Bose–Hubbard model on the face-centred cubic lattice at filling 1/4

Each site of the infinite face-centred cubic lattice holds any number of bosons, n = b†b. A site has 12 neighbours.
H = −Σ_⟨ij⟩ K_ij + Σ u_i, with K_ij = b_i†b_j + h.c. and u = 20n(n − 1).
Bound e, the lowest energy per site at mean density ⟨n⟩ = 1/4.

Bounds and percentage ranges are rounded outwards (lower ends down, upper ends up). Gaps and other percentages come from the printed numbers.

Anderson's bound writes H as a sum of overlapping cluster Hamiltonians h, each at least its lowest level. A chemical potential handles the density: replacing u by v = u + 12n shifts e by 3. Each h conserves N = Σ n, so small N can be diagonalized (levels at or near the minimum are rounded down, to certified floors). For the tail of large N, h is bounded by a sum of one-site floors, since ±K_ij ≤ n_i + n_j.
A bond has h = −K₁₂ + (1/12)(v₁ + v₂). On |1, 1⟩, |2, 0⟩ (symmetrized) it is [2, −2; −2, 16/3]. For N = 0…2 the lowest levels are 0, −0.0001, 1.063. For whole n the floor is (5/3)n² − (5/3)n ≥ 0 on each end, so h ≥ 0 for all N. So e ≥ −3 + 6 × (−0.0001) ≥ −3.001.

For the star of bonds around a site, let h be 0.51u + 4.37n at the centre, plus the mean of 0.49u + 3.84n − 6K over its 12 neighbours. For N = 0…6 the lowest levels are 0, −0.32, −0.503, −0.5864, −0.5862, −0.511, −0.366, and none is below −0.152 from there to N = 15. For whole n the floor is 10.2n² − 11.83n ≥ 1.4n − 3.03 on the centre and (49/60)n² − (299/300)n ≥ 1.4n − 1.58 on each of 12 tips, so h ≥ 1.4N − 21.99, which is at least 0.41 from N = 16 on. The stars add up to H with u replaced by u + 8.21n, so e ≥ −2.0525 − 0.5864 ≥ −2.639.

Trial states bound e from above. The best Gutzwiller product of one-site states that was found has probabilities P(0), P(1), … ≈ 0.755, 0.241, 0.004, <0.001, … with |⟨b⟩| = 0.47. From its unrounded amplitudes, on-site energy 0.185 and hopping −2.692 give e ≤ −2.507. Products of clusters of 2 sites, holding 1/12 of the bonds, give −2.509. Those of 3 sites, holding 1/6 of the bonds, give −2.511. Those of 4 sites, holding 1/4 of the bonds, give −2.513.

In the table, a cluster's bonds first have equal weights within a class, each with its share of its ends. Then each u, n and bond gets its own weight. The chemical potential is optimized for every entry. Sectors up to the listed N are certified one by one, on symmetric states, which hold the lowest level by Perron–Frobenius. A 4-clique is four mutually bonded sites, and also counts as two triangles on one bond. Gaps from the reweighted bounds to −2.513 are relative to T = 2.69, the size of the hopping energy in the cluster product.
clusters | sites | N ≤ | states in the largest sector | e ≥ (equal) | e ≥ (reweighted) | gap | seconds
bonds | 2 | 24 | 13 | −3.001 | −3.001 | 18% | 0.05
triangles | 3 | 4 | 4 | −3.001 | −3.001 | 18% | 0.02
4-cliques | 4 | 5 | 6 | −3.001 | −3.001 | 18% | 0.02
two triangles on one bond | 4, 4, 4 | 5 | 20 | −3.001 | −3.001 | 18% | 0.1
stars | 13 | 15 | 677 | −2.644 | −2.639 | 4.7% | 0.5

Once averaged over the lattice's symmetries, a state has the same ⟨n⟩, ⟨u⟩ and ⟨K⟩ throughout each class, and reweighting exploits that. The optimum of the equally weighted stars has these uncertified averages:
part | averages | its best share of the class's u or K
α: 1 site of degree 12 | ⟨n⟩ = 0.27, ⟨u⟩ = 0.149 | 0.51
β: 12 sites of degree 1 | ⟨n⟩ = 0.23, ⟨u⟩ = 0.122 | 0.49
12 bonds α–β | ⟨K⟩ = 0.46 | 1.00
After reweighting, ⟨u⟩ = 0.139 to 0.140 on sites and ⟨K⟩ = 0.46 on bonds. Leaving the weights of n or of u unoptimized gives −2.643 or −2.639. With all weights free, also making equivalent sites agree on every P(n) up to n = 4 adds nothing visible. At the reweighted optimum (−2.639) the 13-site cluster has N = 3 and 4 with weights 0.75 and 0.25, and P(n) ≈ 0.754, 0.243, 0.003, <0.001, … on a site of degree 12, against 0.755, 0.241, 0.004, <0.001, … in the cluster product. Thus −2.639 ≤ e ≤ −2.513, and the Gutzwiller bound is too high by 0.22% to 5.0% of T.

With the hopping scaled by s, using reweighted stars:
s | e ≥ | Gutzwiller e ≤ | its largest |⟨b⟩|
1/4 | −0.625 | −0.582 | 0.45
1/2 | −1.278 | −1.199 | 0.46
3/4 | −1.951 | −1.843 | 0.47
5/4 | −3.339 | −3.187 | 0.48
3/2 | −4.047 | −3.879 | 0.48
2 | −5.483 | −5.289 | 0.49
As e is concave in s, the true hopping energy at s = 1 is at least (−5.483 + 2.513)/1 = −2.97 and at most (−2.513 + 0.625)/0.75 < −2.517.